A stack of four layers of electrons

Fermions with the Coulomb interaction fill parallel planes, each with density 1/(πr_s²) and a neutralizing background in that plane, with no tunnelling. In Hartree units, we bound the ground-state energy per particle, ε, for d = 5, 10 and 20.

Layer | Height z | Charge | r_s | Flavours | Principal masses
1 | 0 | −1 | 10 | 4 | 0.5, 2.5
2 | d | −1 | 15 | 6 | 1, 4
3 | 2d | −1 | 8 | 4 | 1, 5
4 | 3d | −1 | 6 | 2 | 1

Bounds on ε are rounded outwards (lower ones down, upper ones up). Gaps and the trial's gain come from the printed numbers.

A layer with ν flavours has kinetic energy at least t = 1/(ν m r_s²), and its Fermi sea has the exchange energy −8/(3π√ν r_s), with m the masses' geometric mean and exchange reduced by the ellipse. From above, each layer is independently a sea, a polarized sea or a crystal (a polarized determinant of Gaussians on a triangular lattice). Let x be its share of the particles.

Layer | Share x | t | Exchange | Best state | Kinetic | Potential
1 | 144/833 | 0.00224 | −0.0408 | crystal | 0.0172 | −0.0943
2 | 64/833 | 0.000370 | −0.0224 | crystal | 0.00657 | −0.0675
3 | 225/833 | 0.00175 | −0.0510 | crystal | 0.0162 | −0.1218
4 | 400/833 | 0.0139 | −0.100 | crystal | 0.0352 | −0.1530
So Σxt = 0.0076 and ε ≤ −0.103.

From below (Onsager, Lieb–Narnhofer), smear each charge of layer i, and its background, over a ball of radius Rᵢ, and let zᵢⱼ be the layers' distances. By Newton's theorem that can only lower repulsion. The smeared energy is positive, once the self-energies 3x/(5R) are added. A sheet's potential is −2πn|z|, so unsmearing the backgrounds costs xᵢ⟨|zᵢⱼ + h − h′| − zᵢⱼ⟩/r_s,j² for each ordered pair of layers, h and h′ being heights in their balls. Within a layer that's 18xR/(35r_s²). For hollow shells 3/5 and 18/35 become 1/2 and 2/3.

d = 5 | 1 | 2 | 3 | 4
R | 8.9 | 7.6 | 6.2 | 5.8
R/r_s | 0.89 | 0.51 | 0.78 | 0.97
self-energy | 0.0117 | 0.0061 | 0.0261 | 0.0497
own background | 0.0079 | 0.0013 | 0.0135 | 0.0398
The overlap 3–4 (6.2 + 5.8 > 5) costs 0.0047, 1–2 (8.9 + 7.6 > 5) costs 0.0015, 2–3 (7.6 + 6.2 > 5) costs 0.0013 and 1–3 (8.9 + 6.2 > 10) costs 0.0002. The remaining overlap 2–4 costs less than 0.0001. So ε ≥ 0.0076 − 0.0936 − 0.0625 − 0.0078, which certifies −0.157.

d = 10 | 1 | 2 | 3 | 4
R | 10.2 | 10.3 | 8 | 6.4
R/r_s | 1.0 | 0.69 | 1.0 | 1.1
self-energy | 0.0102 | 0.0045 | 0.0203 | 0.0450
own background | 0.0091 | 0.0018 | 0.0174 | 0.0439
The overlap 1–2 (10.2 + 10.3 > 10) costs 0.0005, 2–3 (10.3 + 8 > 10) costs 0.0004 and 3–4 (8 + 6.4 > 10) costs 0.0003. So ε ≥ 0.0076 − 0.0800 − 0.0722 − 0.0012, which certifies −0.146.

d = 20 | 1 | 2 | 3 | 4
R | 10.7 | 15.5 | 8.6 | 6.5
R/r_s | 1.1 | 1.0 | 1.1 | 1.1
self-energy | 0.0097 | 0.0030 | 0.0188 | 0.0443
own background | 0.0095 | 0.0027 | 0.0187 | 0.0446
The overlaps 1–2 and 2–3 together cost less than 0.0001. So ε ≥ 0.0076 − 0.0758 − 0.0755 − 0.0001, which certifies −0.144.

ε ≥ | d = 5 | d = 10 | d = 20
equal shells | −0.166 (R = 5.1) | −0.155 (R = 6) | −0.155 (R = 6.2)
unequal shells | −0.164 | −0.152 | −0.150
unequal balls | −0.157 | −0.146 | −0.144
best gap/0.111, the trial's gain over Σxt | 49% | 39% | 37%